Density-matrix bounds for singlet AlP as its bond stretches, (8e, 8o)

The bond length is set to r = 1.8, 2.07, 2.5, 3, 3.5, 4.1 and 5.2 Å. At each point H is the Coulomb Hamiltonian of 8 electrons in the 8 natural orbitals of a ¹A₁ CASSCF/cc-pVDZ solution, with 10 inner orbitals (6 a₁, 2 b₁, 2 b₂) kept full. This finite model is defined by its integrals in double precision, and its lower bounds say nothing about the continuum.

Orbitals at 2.07 Å (C2v labels; main atomic weights; outer means beyond the valence shells):
1 (a₁): σ; P 3s 67%, Al 3s 17%
2 (b₁), 3 (b₂): π; P 3p 69%, Al 3p 30%
4 (a₁): σ; Al 3s 47%, P 3p 33%
5 (a₁): mixed σ; P 3p 46%, Al 3p 28%
6 (b₁), 7 (b₂): π*; Al 3p 66%, P 3p 30%
8 (a₁): partly outer σ

E(r) is H's lowest singlet eigenvalue, in millihartree (mEh) from −582.522 hartree. The correlation energy will mean its depth below the restricted Hartree–Fock solution of H that is reached from Φ, the closed-shell determinant of these orbitals with most weight in that state. How do the lower bounds hold up along this path, and do MP2 or coupled cluster fall below them?

Energy bounds are rounded outwards (lower ones down, upper ones up), and MP2, CCSD and CCSD(T) energies towards E. The bounds' gaps, and the percentages that follow, come from the printed numbers.

⟨H⟩ is linear in the one- and two-electron density matrices (the moments), so its minimum under conditions that every state obeys is a lower bound, here certified in interval arithmetic. The minimizing moments are called the optimum. With annihilators a, occupations n = a†a and their total N, ⟨B†B⟩ ≥ 0 for any linear combination B of monomials aa (D), a†a† (Q) or a†a (G). For aaa (T1) or a†aa (T2), the three-electron terms cancel in ⟨B†B + BB†⟩ ≥ 0. The moments are spin-invariant, and obey the sum rules ⟨X(N − 8)⟩ = ⟨XS_z⟩ = 0 for X = 1 or a†a.

Full CI gives the trial state Ψ (¹A₁), which is numerically exact, so the gaps below are the lower bounds' own slack.
r | natural occupations | weight of Φ | correlation energy | E ≤
1.8 Å | 1.99 1.94 1.94 1.83 0.16 0.06 0.06 0.01 | 0.86 | 105 | −65.088
2.07 Å | 1.99 1.92 1.92 1.82 0.17 0.09 0.09 0.01 | 0.83 | 111 | −115.683
2.5 Å | 1.99 1.84 1.82 1.82 0.26 0.13 0.13 0.02 | 0.76 | 108 | −91.83
3 Å | 2.00 1.95 1.88 1.00 1.00 0.06 0.06 0.06 | 0.46 | 69.1 | −75.044
3.5 Å | 2.00 1.91 1.85 1.00 1.00 0.14 0.06 0.06 | 0.44 | 76.7 | −48.121
4.1 Å | 2.00 1.91 1.67 1.00 1.00 0.33 0.05 0.05 | 0.40 | 92.5 | −25.887
5.2 Å | 2.00 1.91 1.26 1.00 1.00 0.74 0.05 0.05 | 0.30 | 130 | −12.35

Lower bounds, with each gap as a share of the correlation energy:
r | DQ | DQG | DQG+T1 | DQG+T1+T2
1.8 Å | −579 (489%) | −89.0 (23%) | −76.79 (11%) | −66.276 (1.1%)
2.07 Å | −962 (762%) | −146.3 (28%) | −131.09 (14%) | −117.500 (1.6%)
2.5 Å | −1274 (1095%) | −137.1 (42%) | −121.7 (28%) | −98.16 (5.9%)
3 Å | −1404 (1923%) | −96.4 (31%) | −88.91 (20%) | −76.516 (2.1%)
3.5 Å | −1574 (1989%) | −65.58 (23%) | −59.32 (15%) | −49.274 (1.5%)
4.1 Å | −1736 (1849%) | −38.47 (14%) | −33.55 (8.3%) | −26.792 (0.98%)
5.2 Å | −1957 (1496%) | −22.11 (7.5%) | −18.18 (4.5%) | −14.75 (1.8%)
mean seconds | 0.09 | 0.2 | 0.4 | 2.2

Next is the DQG optimum, uncertified. An eigenvalue is the least value of a condition's mean square over B with coefficients of norm 1 (– if above −10⁻⁵). At 2.07 Å, 2.5 Å, 3 Å, 3.5 Å, 4.1 Å and 5.2 Å another singlet is so close that the optimum may resemble a mixture of states.
r | DQG gap | largest difference from Ψ's occupations | T1 eigenvalue | T2 eigenvalue | gap closed by T1
1.8 Å | 23.912 | 0.072 | −0.023 | −0.029 | 51%
2.07 Å | 30.617 | 0.27 | −0.033 | −0.041 | 50%
2.5 Å | 45.27 | 0.75 | −0.039 | −0.069 | 34%
3 Å | 21.356 | 0.17 | −0.030 | −0.040 | 35%
3.5 Å | 17.459 | 0.12 | −0.034 | −0.049 | 36%
4.1 Å | 12.583 | 0.069 | −0.038 | −0.068 | 39%
5.2 Å | 9.76 | 0.078 | −0.066 | −0.089 | 40%

At 2.07 Å, Ψ has the leading weights |22220000⟩ 0.833, |22202000⟩ 0.046, |21211100⟩ 0.022 (digits are occupations of that point's natural orbitals, in order). The DQG optimum violates T2, for example on orbitals 2 [π] and 6, 7 [π*]. For B = a†₇↑a₆↑a₂↑ (braces are anticommutators), {B†, B} = n₂↑n₆↑(1−n₇↑) + (1−n₂↑)(1−n₆↑)n₇↑ = n₇↑ + n₂↑n₆↑ − n₂↑n₇↑ − n₆↑n₇↑ has the mean 0.010 in Ψ, but −0.010 in that optimum. Alone, this inequality gives E ≥ −146.0, closing 1.0% of the gap.

That optimum also violates T1, for example on orbitals 2 [π] and 6 [π*]. For B = a₆↑a₂↓a₂↑, {B†, B} = n₂↑n₂↓n₆↑ + (1−n₂↑)(1−n₂↓)(1−n₆↑) = 1 − n₂↑ − n₂↓ − n₆↑ + n₂↑n₂↓ + n₂↑n₆↑ + n₂↓n₆↑ has the mean 0.006 in Ψ, but −0.015 in that optimum. Alone, this inequality gains next to nothing.

At 2.5 Å, where the DQG gap is largest in mEh, Ψ has the leading weights |22220000⟩ 0.758, |21121100⟩ 0.029, |21211010⟩ 0.029. The DQG optimum violates T2, for example on orbitals 2 [σ] and 3, 4 [π]. For B = a†₂↓a₄↑a₃↑, {B†, B} = (1−n₂↓)n₃↑n₄↑ + n₂↓(1−n₃↑)(1−n₄↑) = n₂↓ − n₂↓n₃↑ − n₂↓n₄↑ + n₃↑n₄↑ has the mean 0.043 in Ψ, but −0.024 in that optimum. Alone, this inequality gives E ≥ −136.8, closing 0.7% of the gap.

That optimum also violates T1, for example on orbitals 3, 4 [π] and 6 [π*]. For B = a₆↑a₄↑a₃↑, {B†, B} = n₃↑n₄↑n₆↑ + (1−n₃↑)(1−n₄↑)(1−n₆↑) = 1 − n₃↑ − n₄↑ − n₆↑ + n₃↑n₄↑ + n₃↑n₆↑ + n₄↑n₆↑ has the mean 0.010 in Ψ, but −0.006 in that optimum. Alone, this inequality gains next to nothing.

At 5.2 Å, Ψ has the leading weights |22202000⟩ 0.301, |22220000⟩ 0.301, |22002200⟩ 0.176. The DQG optimum violates T2, for example on orbitals 2 [Al 3sσ], 3 [σ] and 6 [σ*]. Take B₁ = a†₂↓a₆↑a₂↑ and B₂ = a†₂↓a₃↑a₂↑.
rounded mean of | Ψ | DQG
{B₁†, B₁} = n₂↑(1−n₂↓)n₆↑ + (1−n₂↑)n₂↓(1−n₆↑) = n₂↓ − n₂↑n₂↓ + n₂↑n₆↑ − n₂↓n₆↑ | 0.001 | 0.002
{B₂†, B₂} = n₂↑(1−n₂↓)n₃↑ + (1−n₂↑)n₂↓(1−n₃↑) | 0.001 | 0.001
{B₁†, B₂} = [n₂↑(1−n₂↓) − (1−n₂↑)n₂↓]a†₆↑a₃↑ = (n₂↑ − n₂↓)a†₆↑a₃↑ | −0.001 | −0.026
In the last column the cross term's size exceeds the Cauchy–Schwarz limit √(0.002×0.001) = 0.001. For B = B₁ + B₂, ⟨B†B + BB†⟩ = 0.002 + 0.001 − 2×0.026 = −0.049, against 0.000 in Ψ. Alone, this 2×2 block, the better of two tried, gives E ≥ −21.78, closing 3.4% of the gap.

MP2, CCSD (iterated from the CISD amplitudes) and CCSD(T) are floating-point values for the same H, on the restricted Hartree–Fock solution that Φ relaxes to.
r | HOMO–LUMO gap (hartree) | MP2 | CCSD | CCSD(T)
1.8 Å | 0.30 | −48.9 | −61.1 | −63.41
2.07 Å | 0.27 | −96.9 | −110.2 | −113.83
2.5 Å | 0.24 | −57.8 | −83.5 | −90.64
3 Å | 0.27 | −40.8 | −71.2 | −73.60
3.5 Å | 0.27 | −9.0 | −45.5 | −47.21
4.1 Å | 0.23 | 22.9 | −25.02 | −25.64
5.2 Å | 0.14 | 53.2 | −12.00 | −12.21
All the values shown lie above the upper bounds, and so above E.

One point's lower bound and another's upper bound enclose E(5.2 Å) − E(2.07 Å), which the trial energies put at 103.333.
conditions | at least | at most | width over that
DQG | −22.11 − (−115.683) = 93.573 | −12.35 − (−146.3) = 133.95 | 39%
DQG+T1 | −18.18 − (−115.683) = 97.503 | −12.35 − (−131.09) = 118.74 | 21%
DQG+T1+T2 | −14.75 − (−115.683) = 100.933 | −12.35 − (−117.500) = 105.15 | 4.1%
DQG+T1+T2 proves that 2.07 Å is the lowest of these points in this orbital space, whereas DQG+T1 cannot rule out 2.5 Å.